How much charge puts NLi⁹⁺'s 4fφ level at −2?

An electron in ℝ³ has H = −½Δ − λ(7/r_A + 3/r_B) in atomic units, with A and B fixed 2.5 apart. 4fφ is the lowest level with axial angular momentum 3. We enclose the coupling λ at which its energy is −2.

Bounds are rounded outwards (lower ones down, upper ones up), and the denominator ⟨P·WP⟩ is rounded down. Gaps come from the printed bounds.

Put ξ = (r_A+r_B)/2.5, η = (r_B−r_A)/2.5 and ψ = (x+iy)³e^(−2.5ξ)P(ξ,η), with AB along z. Times 2r_Ar_B, the equation becomes LP = λWP, with W = 25ξ + 10η ≥ 15 and
LP = −(ξ²−1)(P_ξξ − 5P_ξ) − 8ξ(P_ξ − 2.5P) − (1−η²)(P_ηη − 6.25P) + 8ηP_η.
L is symmetric for the weight [(ξ²−1)(1−η²)]³e^(−5ξ), under which ξ and η are independent, with ⟨ξ⟩ = 726/365, ⟨ξ²⟩ = 7633/1825, ⟨ξ³⟩ = 85022/9125, ⟨ξ⁴⟩ = 200949/9125, ⟨η²⟩ = 1/9, ⟨η⁴⟩ = 1/33, ⟨η⁶⟩ = 5/429, ⟨η⁸⟩ = 7/1287 and ⟨η¹⁰⟩ = 7/2431.

λ is the lowest eigenvalue of this problem, and Temple's bound needs a floor ρ under the second. The values of 1/λ are the eigenvalues of the attraction relative to −½Δ + 2. For one charge Z they are (1/2)Z times 1/4 (once), 1/5, 1/6, …, from hydrogen's levels at m = 3. By Weyl's inequality, the sum's second is at most A's second plus B's first. So 1/λ₂ ≤ (7/2)(1/5) + (3/2)(1/4), and ρ = 40/43 will do. Adding the two top ones already gives λ ≥ 4/5.

L acts as
L(1) = 6.25 + 20ξ − 6.25η²,
L(η) = 14.25η + 20ξη − 6.25η³,
L(η²) = −2 + 24.25η² + 20ξη² − 6.25η⁴,
L(ξ) = −5 − 1.75ξ + 25ξ² − 6.25ξη²,
L(ξη³) = −6ξη − 5η³ + 28.25ξη³ + 25ξ²η³ − 6.25ξη⁵,
so P = 5 + ξ + 8η + 6η² + 2ξη³ has LP = 14.25 + 98.25ξ + 114η + 25ξ² + 148ξη + 114.25η² + 113.75ξη² − 60η³ + 56.5ξη³ − 37.5η⁴ + 50ξ²η³ − 12.5ξη⁵ and WP = 125ξ + 50η + 25ξ² + 210ξη + 80η² + 150ξη² + 60η³ + 50ξ²η³ + 20ξη⁴.
Then ⟨P·LP⟩/⟨P·WP⟩ ≈ 3259.85/3688.76, the mean, is between 0.8837 and 0.8838, so λ ≤ 0.8838. The residual f = LP − 0.88WP is
14.25 − 11.75ξ + 70η + 3ξ² − 36.8ξη + 43.85η² − 18.25ξη² − 112.8η³ + 56.5ξη³ − 37.5η⁴ + 6ξ²η³ − 17.6ξη⁴ − 12.5ξη⁵.
Averaged over η, f² is about 551.32 − 773.80ξ + 400.26ξ² − 92.162ξ³ + 9.4196ξ⁴, and its exact coefficients give ⟨f²⟩ ≤ 35.0. The variance is at most ⟨f²/W⟩/⟨P·WP⟩, and W ≥ 15 puts that under 35.0/(15×3688.76) ≤ 0.000633. Temple's bound, mean − variance/(ρ − mean), is λ ≥ 0.8837 − 0.000633/(40/43 − 0.8838) ≥ 0.870.

Goerisch's device recovers what W ≥ 15 wastes: for any polynomial w, ⟨f²/W⟩ ≤ 2⟨fw⟩ − ⟨Ww²⟩ + ⟨(f−Ww)²⟩/15. From 2.34 at w = 0, the best w of degrees (0,1) in ξ and η gives 2.13 (λ ≥ 0.8712), (1,2) gives 1.22 (λ ≥ 0.8765), (1,4) gives 0.797 (λ ≥ 0.8790), (2,6) gives 0.684 (λ ≥ 0.8797) and (4,8) gives 0.670 (λ ≥ 0.8797).

At w = 0, dropping any term but the 5 from 5 + ξ + 8η + 6η² + 2ξη³ leaves [0.403, 0.904] without 8η, [0.707, 0.889] without 6η², [0.825, 0.887] without ξ and [0.854, 0.885] without 2ξη³.

Lehmann's method maximizes Temple's bound over all P of given degrees in ξ and η, still with ρ = 40/43. The small w has the same degrees as P, and the large w, which the gap refers to, one more in ξ and two more in η. Each row raises whichever degree turns out to help more.
degrees | λ ≥ (small w) | λ ≥ (large w) | λ ≤ | gap/λ | time
(0,0) | 0.090 | 0.636 | 0.912 | 31% | 2 ms
(0,1) | 0.752 | 0.840 | 0.890 | 5.7% | 3 ms
(0,2) | 0.841 | 0.869 | 0.886 | 1.9% | 4 ms
(1,2) | 0.8706 | 0.8783 | 0.8838 | 0.62% | 10 ms
(1,3) | 0.88121 | 0.88251 | 0.88329 | 0.088% | 20 ms
(1,4) | 0.88261 | 0.88301 | 0.88326 | 0.028% | 30 ms
(2,4) | 0.883102 | 0.883190 | 0.883240 | 0.0057% | 60 ms
(2,5) | 0.883199 | 0.883223 | 0.883238 | 0.0017% | 80 ms
(3,5) | 0.8832298 | 0.8832345 | 0.8832373 | 0.00032% | 0.1 s

By scaling, charges 7 and 3 at the distance 2.5λ have the energy (−2)/λ². By the virial theorem, distance times energy falls as they part, so NLi⁹⁺ at 2.5 has 4fφ below (−2)/0.883238 ≤ −2.264.